A particle in a polyomino of 16 squares

· · A · · ·
· · B C D ·
· E F G H ·
I J K L M N
· O P · · ·

A to P are unit squares. Bound the lowest eigenvalue λ of the continuum −∇² in the lettered region, with ψ = 0 on its walls. Where is the coarse lower bound's slack?

Bounds are rounded outwards (lower ones down, upper ones up). Gaps come from the printed bounds.

Enlarging the region lowers λ, so the enclosing 6×5 box gives λ ≥ π²(1/36 + 1/25) ≥ 0.6689. Rounding it into a disc of the same area 16 also lowers it (Faber–Krahn), so λ ≥ 2.4048²π/16 ≥ 1.135. Along a wall-to-wall chord of length ℓ, the kinetic energy is at least π²/ℓ² per unit probability. Summed over the axis-parallel chords through a point, 1/ℓ² is 1/36 + 1/25 = 61/900 in K; 1/25 + 1/16 = 41/400 in F; 1/36 + 1/9 = 5/36 in J, L and M; 1/25 + 1/9 = 34/225 in B; 1/16 + 1/9 = 25/144 in E, G and H; 1/9 + 1/9 = 2/9 in C and D; and no less in A, I, N, O and P. So λ ≥ 61π²/900 ≥ 0.6689.

The inscribed 3×3 rectangle BCDFGHKLM gives λ ≤ 2π²/9 ≤ 2.194. A better trial state mixes the normalized ground states of three rectangles, each extended by zero: u₁ on BCDFGHKLM (3×3, level 2.194), u₂ on EFGHJKLM (4×2, level 3.085) and u₃ on EFJKOP (2×3, level 3.565). Where they overlap, (∫uᵢuⱼ, ∫∇uᵢ·∇uⱼ) is (0.722, 1.24) for u₁u₂; (0.113, −0.384) for u₁u₃; (0.486, 0.834) for u₂u₃. These are rounded to the safe side, and ψ = 5u₁ + u₂ + 2u₃ has ∫ψ² ≥ 41.424 and ∫|∇ψ|² ≤ 80.251, so λ ≤ 1.938.

Hersch's method gives each shared edge its own number p, and adds p∫ψ² over that edge to the energy on one side and −p∫ψ² on the other, which changes nothing in total. Each square then separates into intervals with these Robin coefficients at their ends (∞ at walls), and λ is at least the lowest square's level. The table gives each interval's two coefficients and its ground state, with rounded constants and coordinates measured within the square, and adds up the exact levels, each rounded down.

square | x ends: ground state | y ends: ground state | level ≥
A | (∞, ∞): sin(πx) | (−2.89, ∞): sinh(2.87(1−y)) | 9.869 − 8.246 = 1.623
B | (∞, −0.02): sin(1.56x) | (−1.07, 2.89): sinh(0.898(1−y) + 0.32) | 2.427 − 0.808 = 1.619
C | (0.02, 0.76): cos(0.791x − 0.025) | (−0.64, ∞): sin(1.00(1−y)) | 0.625 + 1.005 = 1.630
D | (−0.76, ∞): sin(0.828(1−x)) | (−0.66, ∞): sin(0.976(1−y)) | 0.686 + 0.953 = 1.639
E | (∞, −1.07): sinh(0.461x) | (−0.29, ∞): sin(1.36(1−y)) | −0.213 + 1.851 = 1.638
F | (1.07, −0.07): cos(0.828x − 0.91) | (0.13, 1.07): cos(0.969y − 0.13) | 0.685 + 0.938 = 1.623
G | (0.07, 0.76): cos(0.827x − 0.084) | (0.39, 0.64): cos(0.968y − 0.38) | 0.684 + 0.936 = 1.620
H | (−0.76, ∞): sin(0.828(1−x)) | (0.4, 0.66): cos(0.980y − 0.39) | 0.686 + 0.960 = 1.646
I | (∞, −2.89): sinh(2.87x) | (∞, ∞): sin(πy) | −8.246 + 9.869 = 1.623
J | (2.89, −0.49): sin(0.733x + 0.25) | (1.02, 0.29): cos(1.04y − 0.77) | 0.537 + 1.090 = 1.627
K | (0.49, 0.42): cos(0.919x − 0.49) | (1.46, −0.13): sin(0.881y + 0.54) | 0.844 + 0.776 = 1.620
L | (−0.42, 0.73): sin(0.0555(1−x) + 0.076) | (∞, −0.39): sin(1.27y) | 0.003 + 1.622 = 1.625
M | (−0.73, 2.89): sin(0.171(1−x) + 0.059) | (∞, −0.4): sin(1.26y) | 0.029 + 1.598 = 1.627
N | (−2.89, ∞): sinh(2.87(1−x)) | (∞, ∞): sin(πy) | −8.246 + 9.869 = 1.623
O | (∞, −0.36): sin(1.30x) | (∞, −1.02): sinh(0.245y) | 1.692 − 0.061 = 1.631
P | (0.36, ∞): sin(1.77(1−x)) | (∞, −1.46): sinh(1.23y) | 3.137 − 1.514 = 1.623

Hence λ ≥ 1.619, set by B. Subdividing tightens this. Each row below uses the optimal p on its grid for the lower bound, and Rayleigh–Ritz with piecewise biquadratic functions for the upper one. Graded parts grow as 1:3:5:… from both ends.

parts per side | numbers p | functions | lower | upper | gap/upper | time
1 | 21 | 43 | 1.625 | 1.776 | 8.5% | 8 ms
2 equal | 106 | 213 | 1.683 | 1.761 | 4.4% | 20 ms
4 equal | 468 | 937 | 1.719 | 1.755 | 2.1% | 50 ms
8 equal | 1960 | 3921 | 1.736 | 1.753 | 0.97% | 0.2 s
8 graded | 1960 | 3921 | 1.7426 | 1.7509 | 0.47% | 0.2 s
16 graded | 8016 | 16033 | 1.7482 | 1.7507 | 0.14% | 1.4 s

The certificate's 1.619 closes 79% of the gap between Faber–Krahn's 1.135 and the upper bound 1.7507.

With undivided squares, the best p makes all 16 levels equal, and their Lagrange multipliers act as probabilities. On the best trial state the 16 inequalities have a total slack of 1.7507 − 1.625 ≈ 0.13. The shares, uncertified, are:

square | multiplier | trial probability | slack
G | 22.6% | 24.8% | 0.9%
F | 19.6% | 19.5% | 29.9%
K | 16.0% | 14.6% | 30.0%
L | 9.0% | 9.9% | 5.3%
C | 6.6% | 7.0% | 1.3%
H | 5.2% | 6.0% | 0.5%
J | 6.7% | 5.2% | 8.6%
B | 4.0% | 3.7% | 7.6%
E | 3.2% | 2.8% | 5.7%
M | 2.1% | 2.4% | 3.9%
D | 1.5% | 1.8% | <0.1%
P | 1.8% | 1.3% | 3.9%
O | 1.3% | 0.9% | 0.5%
I | 0.2% | 0.1% | 0.7%
A | 0.1% | <0.1% | 0.7%
N | 0.1% | <0.1% | 0.5%